Effective mass along ∇z from the ground state's density, in a tetragonal lattice with space group P4₁22

In the infinite continuum, H = −∇² + (∇²√ρ)/√ρ has ground state √ρ, where

ρ = 1 − 0.4 C₁ − 0.3 C₂
C₁ = cos x + cos y
C₂ = sin x sin z − sin y cos z

The coordinates are the phases of the reciprocal basis vectors, in which ∇² = ∂x² + ∂y² + 0.75∂z². For small k along ∇z the lowest band is φ|k|². Bound φ = m/m*, which is also a mean-field condensate's superfluid fraction at this density.

Bounds are rounded outwards (lower ones down, upper ones up). Percentages come from the printed numbers.

For periodic u, the state √ρ exp(iκ(z + u)) has energy κ²J, where J = ⟨ρ|∇(z + u)|²⟩ is a mean over the cell. The best u is exact to order κ², so φ = min J/0.75. Subdividing the cell proves 0.09 ≤ ρ ≤ 1.91, so φ ≥ 0.09. By Cauchy–Schwarz, any conserved current also gives a lower bound. A uniform one gives φ ≥ 1/⟨1/ρ⟩ ≥ 0.68, and straight streamlines (Leggett) the mean of each line's harmonic mean, φ ≥ 0.94. At fixed z, ρ averages to 1, so no u(z) improves on φ ≤ 1.

Any u has a residual r = ∇·ρ∇(z + u), and correcting it would lower J by exactly ⟨r (−∇·ρ∇)⁻¹ r⟩. Replacing ρ there by its extremes puts the minimum between J − R/0.09 and J − R/1.91, where R = ⟨r (−∇²)⁻¹ r⟩. These five waves are needed, with −∇²f = tf:

wave | t | mean square
f₁ = sin x cos z + sin y sin z | 1.75 | 1/2
f₂ = cos x sin y sin z + sin x cos y cos z | 2.75 | 1/4
f₃ = sin 2x cos z + sin 2y sin z | 4.75 | 1/2
f₄ = sin x sin y cos 2z | 5 | 1/8
f₅ = cos 2x sin 2z − cos 2y sin 2z | 7 | 1/2

∇z·∇C₁ = 0 and ∇z·∇C₂ = 0.75 f₁. So u = 0 has r = −0.225 f₁ and R = 0.225²×(1/2)/1.75 ≈ 0.01446, giving 0.785 ≤ φ ≤ 0.990, which gains nothing from below. Next vary u in f₁.

−∇·(C₁∇f₁) = (7/4) f₂ + (11/8) f₃
−∇·(C₂∇f₁) = −(5/2) f₄ − (7/8) f₅

With coefficient c₁, J = 0.75 + 0.225 c₁ + 0.875 c₁². Near its minimum, u = −0.13 f₁ has J ≈ 0.7355 and
r = 0.0025 f₁ − 0.091 f₂ − 0.0715 f₃ + 0.0975 f₄ + 0.034125 f₅.
Then R ≈ 0.00161 (its largest parts being 47% from f₂, 33% from f₃ and 15% from f₄), so 0.956 ≤ φ ≤ 0.980. The best u has the symmetry of ∇z·∇ρ, and all such waves up to a cutoff give:

symmetrized waves in u | J/0.75 ≤ | φ ≥ | φ ≤ | width/(1 − φ) | time
1 with t ≤ 1.75 | 0.981 | 0.957 | 0.980 | 102% | 0.8 ms
3 with t ≤ 4 | 0.980 | 0.964 | 0.979 | 67% | 0.8 ms
8 with t ≤ 5.75 | 0.9783 | 0.9739 | 0.9781 | 19% | 0.7 ms
19 with t ≤ 10.75 | 0.9778 | 0.9764 | 0.9778 | 6.2% | 0.8 ms
42 with t ≤ 17 | 0.97761 | 0.97732 | 0.97760 | 1.2% | 1 ms
95 with t ≤ 29 | 0.977559 | 0.977505 | 0.977557 | 0.23% | 2 ms
211 with t ≤ 50.75 | 0.9775488 | 0.9775421 | 0.9775485 | 0.029% | 4 ms
468 with t ≤ 85 | 0.97754748 | 0.97754701 | 0.97754746 | 0.0020% | 11 ms

So 1.02296823 ≤ m*/m ≤ 1.02296871. Second order in ρ − 1 gives 1 − 0.01446/0.75, which is provably too high, by about 14% of 1 − φ. Along ∇x, φ lies in [0.8924, 0.8926], so that direction is heavier.

Changing the modulation gives:

ρ | second order | certified φ
1 − 0.2 C₁ − 0.15 C₂ | 0.9952 | [0.9950, 0.9951]
1 − 0.3 C₂ | 0.9807 | [0.9802, 0.9803]
1 − 0.4 C₁ | 1 | 1